Handy–Bessis bounds for a planar rotor in the potential cos φ

A planar rotor has H = n² + V in units of its rotational constant, with V = cos φ and n = −i d/dφ on functions of period 2π. Bound the lowest level, E₀.

Bounds, including derived ones, are rounded outwards (lower ones down, upper ones up). Widths come from the printed numbers.

The lowest state has no node, so cₜ = ∫ψ cos tφ dφ are the moments of a positive measure. For a test function h, (H − E)h = R with
  R = −h″ + (cos φ − E)h.
At E = E₀, ∫Rψ dφ = 0. Taking h = cos tφ gives
  0.5cₜ₊₁ + [t² − E]cₜ + 0.5cₜ₋₁ = 0
With c₀ = 1, in terms of E alone,
  c₁ = E
  c₂ = −1 − 2E + 2E²
  c₃ = 8 + 13E − 20E² + 4E³
  c₄ = −143 − 216E + 384E² − 112E³ + 8E⁴
  c₅ = 4568 + 6613E − 12700E² + 4348E³ − 480E⁴ + 16E⁵

Their Toeplitz matrix must be positive. Where that fails, some h has R > 0, which the integral above forbids at E₀. At E = −0.381,
  h = 208.3 − 157 cos φ + 18 cos 2φ − cos 3φ
  h″ = 157 cos φ − 72 cos 2φ + 9 cos 3φ
  R = 0.8623 + 0.483 cos φ − 0.142 cos 2φ − 0.381 cos 3φ − 0.5 cos 4φ
R is positive, with minimum 0.12 at φ = π. As h > 0 too, the local energy E + R/h exceeds E, and E₀ > −0.381 (Barta).
At E = −0.376,
  h = −206.4 + 157 cos φ − 18 cos 2φ + cos 3φ
  h″ = −157 cos φ + 72 cos 2φ − 9 cos 3φ
  R = 0.8936 + 0.632 cos φ + 0.232 cos 2φ + 0.376 cos 3φ + 0.5 cos 4φ
R is positive, with minimum 0.16 at φ ≈ ±2.48. Here h < 0, so the local energy E + R/h is below E, and E₀ < −0.376.
The table has the best bounds found as more moments are used, each with an exactly checked h. Diagonalization guides the search for E. The interval's width is relative to the first excitation energy, E₁ − E₀ ≈ 1.30.

moments up to | largest parity block | E₀ | width | seconds
harmonic 2 | 2 | [−0.62, 0.01] | 0.48 | 0.02
harmonic 4 | 3 | [−0.3801, −0.3769] | 0.0025 | 0.02
harmonic 6 | 4 | [−0.3784902, −0.3784882] | 1.5×10⁻⁶ | 0.02
harmonic 8 | 5 | [−0.37848923, −0.37848922] | 7.7×10⁻⁹ | 0.02

Perturbation theory about the free rotor multiplies its lowest state by 1 + h₁ + h₂ + …, with
  h₁ = −cos φ
  h₂ = 0.125 cos 2φ
Its energy term vanishes at orders 3 and 5. Its partial sums, of the terms as rounded, compare with the best bounds on E₀ as follows.

order | energy term | sum | (sum − nearer bound)/(E₁ − E₀)
0 and 1 | 0 | 0 | 0.29
2 | −0.5 | −0.5000 | −0.093
4 | 7/32 ≈ 0.2188 | −0.2812 | 0.075
6 | −29/144 ≈ −0.2014 | −0.4826 | −0.080

Let E* be the lowest level for V = 0.5 cos φ. With test functions h,
  R = −h″ + (0.5 cos φ − E)h
  0.25cₜ₊₁ + [t² − E]cₜ + 0.25cₜ₋₁ = 0
  c₁ = 2E
  c₂ = −1 − 8E + 8E²
  c₃ = 16 + 122E − 160E² + 32E³
At E = −0.1141,
  h = 1299 − 591 cos φ + 36 cos 2φ − cos 3φ
  h″ = 591 cos φ − 144 cos 2φ + 9 cos 3φ
  R = 0.4659 + 0.0669 cos φ + 0.1076 cos 2φ − 0.1141 cos 3φ − 0.25 cos 4φ
R is positive, with minimum 0.090 at φ ≈ ±1.66. Also h > 0, so E* > −0.1141.
At E = −0.1134,
  h = −1296 + 590 cos φ − 36 cos 2φ + cos 3φ
  h″ = −590 cos φ + 144 cos 2φ − 9 cos 3φ
  R = 0.5336 − 0.094 cos φ − 0.3324 cos 2φ + 0.1134 cos 3φ + 0.25 cos 4φ
R is positive, with minimum 0.11 at φ ≈ ±0.681. Here h < 0, so the local energy E + R/h is below E, and E* < −0.1134.
Moments up to harmonic 8 put E* in [−0.11378466, −0.11378465], and E* − E₀ in [0.26470456, 0.26470458].